Order of two Bloch levels at M in a tetragonal lattice with space group P4₂/mbc

A particle in the infinite continuum has H = −∇² + V, with

V = −2 C₁ − C₂ − C₃
C₁ = cos x cos y
C₂ = sin 2x sin y − sin x sin 2y
C₃ = sin 2x sin y cos z + sin x sin 2y cos z

The coordinates are the phases bᵢ·r of the cell's reciprocal basis, so ∇² = ∂x² + ∂y² + 1.5∂z², with energies in units of ħ²b₁²/2m. Reciprocal vectors G = (h, j, l) have integer entries, and |G|² = h² + j² + 1.5l².

At Bloch vector k = (1/2, 1/2, 0), sector A is even under (x, y, z) → (−y + π, −x + π, z + π) and (y + π, x + π, z + π), and odd under (x, y, −z). Sector B is even under (−x, −y, −z), and odd under (−y + π, −x + π, z + π) and (y + π, x + π, z + π). Bound their lowest levels, E_A and E_B, and Δ = E_B − E_A.

Bounds are rounded outwards (lower ones down, upper ones up), and each term in a sum's upper bound is rounded up. Percentages, and bounds on Δ for this V, come from the printed numbers.

Term by term V ≥ −(2×1 + 1×2 + 1×2) = −6, and subdividing the cell proves V ≥ v = −2.51.

Sector A has symmetrized waves of kinetic energy 2, 4, 4, …, of which ten are needed.

function | kinetic energy t | mean square
f₁ = cos(x/2 + y/2) sin z | 2 | 1/4
f₂ = cos(3x/2 + y/2) sin z − cos(x/2 + 3y/2) sin z | 4 | 1/2
f₃ = cos(3x/2 − y/2) sin z + cos(x/2 − 3y/2) sin z | 4 | 1/2
f₄ = cos(3x/2 + 3y/2) sin z | 6 | 1/4
f₅ = cos(5x/2 − y/2) sin z − cos(x/2 − 5y/2) sin z | 8 | 1/2
f₆ = cos(3x/2 + y/2) sin 2z + cos(x/2 + 3y/2) sin 2z | 8.5 | 1/2
f₇ = cos(5x/2 + 3y/2) sin z − cos(3x/2 + 5y/2) sin z | 10 | 1/2
f₈ = cos(3x/2 − 3y/2) sin 2z | 10.5 | 1/4
f₉ = cos(5x/2 − y/2) sin 2z + cos(x/2 − 5y/2) sin 2z | 12.5 | 1/2
f₁₀ = cos(5x/2 + 3y/2) sin 2z + cos(3x/2 + 5y/2) sin 2z | 14.5 | 1/2

C₁f₁ = (1/4) f₁ + (1/4) f₃ + (1/4) f₄
C₂f₁ = −(1/4) f₂ + (1/4) f₅ − (1/4) f₇
C₃f₁ = −(1/8) f₆ + (1/4) f₈ + (1/8) f₉ − (1/8) f₁₀
Vf₁ = −0.5 f₁ + 0.25 f₂ − 0.5 f₃ − 0.5 f₄ − 0.25 f₅ + 0.125 f₆ + 0.25 f₇ − 0.25 f₈ − 0.125 f₉ + 0.125 f₁₀

So f₁ has energy θ = 2 − 0.5 = 1.5, and squared couplings (after normalization) w₂ = 0.25²×2 = 0.125, w₃ = 0.5²×2 = 0.5, w₄ = 0.5² = 0.25, w₅ = 0.25²×2 = 0.125, w₆ = 0.125²×2 = 0.03125, w₇ = 0.25²×2 = 0.125, w₈ = 0.25² = 0.0625, w₉ = 0.125²×2 = 0.03125 and w₁₀ = 0.125²×2 = 0.03125. Orthogonal to f₁, H ≥ t + v ≥ 4 − 2.51 = 1.49. By the Schur complement, any E below 1.49 with Σ w/(t + v − E) ≤ θ − E is a lower bound. At E = 0.62 the sum is 0.625/0.87 + 0.25/2.87 + 0.125/4.87 + 0.03125/5.37 + 0.125/6.87 + 0.0625/7.37 + 0.03125/9.37 + 0.03125/11.37 ≤ 0.719 + 0.088 + 0.026 + 0.006 + 0.019 + 0.009 + 0.004 + 0.003 = 0.874, and θ − E = 0.88, so E_A ≥ 0.62. Temple's inequality gives nothing from f₁, since 1.49, the bound on the sector's second level, doesn't exceed θ. V averages −0.5 in f₃, so f₁ + u f₃ has energy (1.5 − 2 u + 7 u²)/(1 + 2 u²), and u = 0.22 gives E_A ≤ 1.28.

Sector B starts at t = 0.5, 2, 2.5, …, of which ten are needed.

function | t | mean square
g₁ = cos(x/2 + y/2) | 0.5 | 1/2
g₂ = cos(3x/2 + y/2) − cos(x/2 + 3y/2) | 2.5 | 1
g₃ = cos(3x/2 − y/2) + cos(x/2 − 3y/2) | 2.5 | 1
g₄ = cos(3x/2 + y/2) cos z + cos(x/2 + 3y/2) cos z | 4 | 1/2
g₅ = cos(3x/2 + 3y/2) | 4.5 | 1/2
g₆ = cos(3x/2 − 3y/2) cos z | 6 | 1/4
g₇ = cos(5x/2 − y/2) − cos(x/2 − 5y/2) | 6.5 | 1
g₈ = cos(5x/2 − y/2) cos z + cos(x/2 − 5y/2) cos z | 8 | 1/2
g₉ = cos(5x/2 + 3y/2) − cos(3x/2 + 5y/2) | 8.5 | 1
g₁₀ = cos(5x/2 + 3y/2) cos z + cos(3x/2 + 5y/2) cos z | 10 | 1/2

C₁g₁ = (1/4) g₁ + (1/4) g₃ + (1/4) g₅
C₂g₁ = −(1/4) g₂ + (1/4) g₇ − (1/4) g₉
C₃g₁ = −(1/4) g₄ + (1/2) g₆ + (1/4) g₈ − (1/4) g₁₀
Vg₁ = −0.5 g₁ + 0.25 g₂ − 0.5 g₃ + 0.25 g₄ − 0.5 g₅ − 0.5 g₆ − 0.25 g₇ − 0.25 g₈ + 0.25 g₉ + 0.25 g₁₀

Here θ = 0.5 − 0.5 = 0, and w₂ = 0.25²×2 = 0.125, w₃ = 0.5²×2 = 0.5, w₄ = 0.25² = 0.0625, w₅ = 0.5² = 0.25, w₆ = 0.5²/2 = 0.125, w₇ = 0.25²×2 = 0.125, w₈ = 0.25² = 0.0625, w₉ = 0.25²×2 = 0.125 and w₁₀ = 0.25² = 0.0625. E must stay below 2 − 2.51 = −0.51. At E = −0.91 the sum is 0.625/0.9 + 0.0625/2.4 + 0.25/2.9 + 0.125/4.4 + 0.125/4.9 + 0.0625/6.4 + 0.125/6.9 + 0.0625/8.4 ≤ 0.695 + 0.027 + 0.087 + 0.029 + 0.026 + 0.010 + 0.019 + 0.008 = 0.901, and θ − E = 0.91, so E_B ≥ −0.91. Temple fails, as −0.51 ≤ θ. V averages −0.5 in g₃, so g₁ + u g₃ has energy (−2 u + 4 u²)/(1 + 2 u²), and u = 0.22 gives E_B ≤ −0.22.

So far −2.19 ≤ Δ ≤ −0.84, which already puts B lower. Now let P project on a sector's n functions of least kinetic energy, listed above or not. Ritz's upper bound ignores the rest. Schur's lower bound keeps the couplings to them, but lowers V to −2.51 among them. Aronszajn's lowers W = V + 2.51 ≥ 0 to WP(PWP)⁻¹PW, and also bounds the second level, which Temple's inequality needs.

sector | n | Ritz (upper) | Schur | Aronszajn | Temple | (upper − best lower)/splitting | time
A | 1 | 1.50 | 0.62 | 0.80 | no bound | 46% | 4 ms
A | 3 | 1.27 | 1.10 | 1.12 | 0.96 | 9.8% | 4 ms
A | 7 | 1.203 | 1.164 | 1.165 | 1.073 | 2.5% | 4 ms
A | 18 | 1.1787 | 1.1732 | 1.1734 | 1.1493 | 0.35% | 6 ms
A | 40 | 1.174146 | 1.174063 | 1.174065 | 1.173286 | 0.0053% | 9 ms
A | 92 | 1.17407204 | 1.17407174 | 1.17407174 | 1.17406668 | 2.0×10⁻⁵% | 24 ms
B | 1 | 0.00 | −0.91 | −0.72 | no bound | 47% | 5 ms
B | 4 | −0.23 | −0.45 | −0.42 | −0.98 | 12% | 5 ms
B | 11 | −0.328 | −0.370 | −0.367 | −0.537 | 2.5% | 5 ms
B | 25 | −0.3566 | −0.3591 | −0.3590 | −0.3796 | 0.16% | 7 ms
B | 57 | −0.358645 | −0.358689 | −0.358688 | −0.359394 | 0.0028% | 14 ms
B | 126 | −0.35868452 | −0.35868470 | −0.35868470 | −0.35868980 | 1.2×10⁻⁵% | 40 ms

Hence −1.53275674 ≤ Δ ≤ −1.53275626, and B is lower. Among all the levels at this k (uncertified), E_A is shared by bands 7 and 8 and E_B is shared by bands 1 and 2.

First-order perturbation theory gives Δ = −1.5. Second order gives 1.5 − 0.625/2 − 0.25/4 − 0.125/6 − 0.03125/6.5 − 0.125/8 − 0.0625/8.5 − 0.03125/10.5 − 0.03125/12.5 ≈ 1.071 for A, which is provably too low, by about 6.7% of |Δ|. For B it gives 0 − 0.625/2 − 0.0625/3.5 − 0.25/4 − 0.125/5.5 − 0.125/6 − 0.0625/7.5 − 0.125/8 − 0.0625/9.5 ≈ −0.467, which is provably too low, by about 7.1% of |Δ|.

With λV in place of V, the two unrounded second-order sums predict Δ ≈ −1.5 − 0.03786 λ².

λ | predicted | certified Δ
−1 | −1.54 | [−1.53, −1.52]
0.25 | −1.50 | [−1.51, −1.50]
0.5 | −1.51 | [−1.51, −1.50]
1 | −1.54 | [−1.54, −1.53]
2 | −1.65 | [−1.61, −1.60]
4 | −2.11 | [−1.77, −1.76]